Two proposed lower bounds for one electron and charges 5 and 3/2 at R = 0.22

In atomic units and in the continuum, h = −∇²/2 − 5/r₁ − 3/(2r₂), with the centres fixed 0.22 apart. E is its lowest level.
Test these claims.
(a) The 1s orbital of the first centre is that atom's exact ground state, so perturbing it to first order gives E ≥ −25/2 − (3/2)·(1 − 2.1·e^(−2.2))/0.22.
(b) Each centre binds the electron by at most its own 1s energy, so E ≥ −25/2 − 9/8.

Final and intermediate bounds are rounded outwards (lower ones down, upper ones up) unless marked otherwise, with their coefficients and those of P rounded in the safe direction. The gap comes from the printed bounds.

1. A bound that holds. Put ξ = (r₁ + r₂)/0.22, η = (r₂ − r₁)/0.22, x = (1 − η)/2 and ψ = (ξ + c)^σ·e^(βη − pξ)P(x), with σ = 1.43/(2p) − 1. Then hψ/ψ + 2p²/0.22² = (GP/P − f)/(2r₁r₂), where y = 1/(ξ + c),
f = σ[2pc + σ + 1 − 2(p(c² − 1) + cσ)y + (σ − 1)(c² − 1)y²] and GP = x(1 − x)(4(p² − β²)P + 4βP′ − P″) + (1 − 2x)((2β − 0.77)P − P′).
By Barta's inequality, P > 0 and GP ≥ P·max f prove that h is at least −2p²/R², with R the distance between the centres. P comes from the power series, and a polynomial is nonnegative on [0, 1] if its coefficients' running sums are.
At p = 0.669, σ = 1.43/1.338 − 1 ≈ 0.068759, and c = 0.96 gives f ≤ 0.1619 − 0.0018y + 0.0051y² ≤ 0.1624 for 0 < y ≤ 1/1.96.
With β = 0.3, P = 1 − 0.333x + 0.203x² has GP − 0.1624P = 0.0006 + 0.0033332x + 0.017587548x² + 0.348430784x³ − 0.290339532x⁴, with running sums 0.0006, 0.0039332, 0.021520748, 0.369951532, 0.079612.
So E ≥ −2·0.669²/0.22² ≥ −18.495.

2. A trial state. Take e^(−0.64ξ)Y with Y = 1 + 0.4η + 0.1η². The volume element is (ξ² − η²)dξ dη. So for charges Z₁ and Z₂ and a decay rate w in ξ, ⟨h⟩ = 2⟨w²(ξ² − 1) + (1 − η²)Y′²/Y² − R(Z₁ + Z₂)ξ − R(Z₁ − Z₂)η⟩/(R²⟨ξ² − η²⟩), with separate averages over ξ and η. The weight e^(−1.28ξ) on ξ > 1 gives ⟨ξ⟩ = 57/32 and ⟨ξ²⟩ = 1937/512. Also
Y² = 1 + 0.8η + 0.36η² + 0.08η³ + 0.01η⁴ and (1 − η²)Y′² = 0.16 + 0.16η − 0.12η² − 0.16η³ − 0.04η⁴.
The weight Y² has mean 1.122 on |η| < 1, and gives ⟨η⟩ = 424/1683, ⟨η²⟩ = 4271/11781 and ⟨(1 − η²)Y′²/Y²⟩ = 56/561. So
⟨h⟩ ≈ 2(0.64²·2.7832 + 0.0998217 − 1.43·1.78125 − 0.77·0.251931)/(0.22²(3.78320 − 0.362533)), and ⟨h⟩ ≤ −18.136.

3. The claims.
(a) comes to −17.732 (rounded down), and is false: the trial state lies at least 0.404 below it. E is concave in the second charge, so its tangent is an upper bound.
(b) comes to −13.625, and is false: the trial state lies at least 4.511 below it. Each 1s energy uses the whole kinetic energy, and h has it only once.

Result: −18.495 ≤ E ≤ −18.136. The gap is 2.0% of the trial state's total binding, 18.136.